Heat-bath dynamics of the paths of a 3-state Markov chain

A doubly infinite sequence of the letters a, b, c is a stationary Markov chain, whose transition matrix is [[2,1,0], [1,1,1], [0,2,1]]/3. At rate 1 each site is redrawn given all the others. Bound the generator's gap Δ in equilibrium.

All bounds are rounded outwards (lower ones down, upper ones up). The percentage width comes from the printed bounds, as does the percentage after “at least”, which is rounded down.

Minus the generator is H = Σhᵢ, with projectors hᵢ = 1 − (conditional average over site i). In each context, with a dot for that site, the odds of a:b:c are
4:1:0 in a·a
2:1:0 in a·b b·a
1:1:2 in b·b
0:1:1 in b·c c·b
0:2:1 in c·c
Elsewhere its value is forced.
The moves connect all fillings of 2 or more sites, so only constants are invariant.

Path coupling gives Δ ≥ κ if a one-site difference between two copies always heals faster, by κ, than it spreads. The same update rule extends to forbidden configurations, so the copies may pass through those. The difference heals at rate 1, and spreads at the total variation by which it shifts a neighbour's law. When the site beyond is a, b, c, that is:
difference | either side | worst total
a/b | 2/15, 1/2, 1/2 | 1
a/c | 4/5, 2/3, 1/3 | 8/5
b/c | 2/3, 1/4, 1/6 | 4/3
So κ = 1 − 8/5 = −3/5, which fails.

H² is H plus anticommutators, and only nearby ones can be negative. They obey {hᵢ,hⱼ} ≥ −c(hᵢ + hⱼ), with c the largest canonical correlation below 1 between the two sites, given the rest. The leading cases, one for each nonzero value:
context | joint weights | c²
a··a | [[8,2,0], [2,1,0], [0,0,0]] | 4²/(10·3·10·3) = 4/225
a··b | [[4,2,0], [1,1,2], [0,0,0]] | 7/18
a··c | [[0,2,0], [0,1,1], [0,0,0]] | 2²/(2·2·3·1) = 1/3
b··b | [[2,1,0], [1,1,2], [0,2,2]] | 576x² − 244x + 9 = 0, x = (61 + 5√97)/288
b··c | [[0,1,0], [0,1,1], [0,2,1]] | 1/8
c··c | [[0,0,0], [0,2,2], [0,2,1]] | 2²/(4·3·4·3) = 1/36
So c ≤ 0.624: H² ≥ (1 − 2c)H has coefficient −0.248 and fails.

The transfer matrix on a, b, c is [[2,1,0], [1,1,1], [0,2,1]]/3. From (x − 1)(9x² − 3x − 1) = 0 its top eigenvalue is 1, with left vector (2, 2, 1) and right (1, 1, 1). So P(aa) = 4/15, P(ab) = 2/15, P(ba) = 2/15, P(bb) = 2/15, P(bc) = 2/15, P(cb) = 2/15, P(cc) = 1/15.

Upper bounds. A test function Σₓe^(ikx)uₓ gives Δ ≤ f/S, its Dirichlet form over its variance, per site. Below, [w] is 1 where the string w occurs and 0 elsewhere. For u = [a] − [c] at k = 0, f sums probability × rate × |change|² over one direction of each move that contributes: a(b→a)a 2/45 × 4/5 × 1; a(b→a)b 2/45 × 2/3 × 1; b(b→a)a 2/45 × 2/3 × 1; b(b→a)b 2/45 × 1/4 × 1; b(c→a)b 4/45 × 1/4 × 4; b(c→b)b 4/45 × 1/4 × 1; b(c→b)c 2/45 × 1/2 × 1; c(c→b)b 2/45 × 1/2 × 1; c(c→b)c 1/45 × 2/3 × 1. S is the Fourier sum of the covariances at all distances. The best few distinct bounds from each length of string, with k the best multiple of π/2 or π/3 for each u:
u | mean | covariance at distance 0, 1, … | k | S | f | Δ ≤
[a] | 2/5 | 6/25, 8/75, 14/225 | 0 | 18/25 | 173/1350 | 173/972
[c] | 1/5 | 4/25, 2/75, 2/75 | 0 | 8/25 | 14/135 | 35/108
[a] − [b] | 0 | 4/5, 2/15, 2/15 | 0 | 8/5 | 356/675 | 89/270
[a] − [c] | 1/5 | 14/25, 22/75, 4/25 | 0 | 46/25 | 373/1350 | 0.151
[aa] | 4/15 | 44/225, 8/75, 32/675 | 0 | 28/45 | 136/675 | 34/105
[bc] | 2/15 | 26/225, −4/225, 8/675 | 0 | 26/225 | 8/135 | 20/39
[aaa] | 8/45 | 296/2025, 176/2025, 32/675 | 0 | 344/675 | 56/225 | 21/43
[abc] | 2/45 | 86/2025, −4/2025, −4/2025 | π | 202/4455 | 31/810 | 341/404
Optimizing u on 2, 3, 4, 5, 6 sites (4, 10, 24, 58, 140 parameters, 0.09 s) gives Δ ≤ 0.145, 0.13294, 0.13251, 0.13246, 0.13245 at k = 0.

Lower bounds. Let εₘ be the least nonzero level of m consecutive terms with the worst fixed boundary. Terms more than 1 apart commute, so their products are ≥ 0, and ‖h‖ ≤ 1. Squaring the block and adding its translates, as Knabe did, then gives Δ ≥ (mεₘ − 1)/(m − 1). Gosset and Mozgunov's weights j(m + 1 − j) on the terms give (28/27)(ε₆ − 3/28) at m = 6. A semidefinite program also finds a γ for which H² − γH splits into positive m-term pieces and positive distant products, so Δ ≥ γ.
m | largest matrix | εₘ ≥ | that boundary | Knabe | Gosset–Mozgunov | unknowns in the program | γ | seconds
2 | 7 | 0.3763 | a…b | none | none | 9 | fails (≈ −0.24) | 0.02
3 | 17 | 0.2583 | b…b | none | none | 79 | 0.0959 | 0.05
4 | 41 | 0.2181 | b…b | none | 0.0215 | 528 | 0.1288 | 0.1
5 | 99 | 0.1941 | b…b | none | 0.0560 | 3244 | 0.13195 | 7
6 | 239 | 0.1796 | b…b | 0.0155 | 0.0751 | – | not run | 0.09

So 0.13195 ≤ Δ ≤ 0.13245, a width of 0.38% of the upper bound. The level ε₆ exceeds Δ by at least 35%.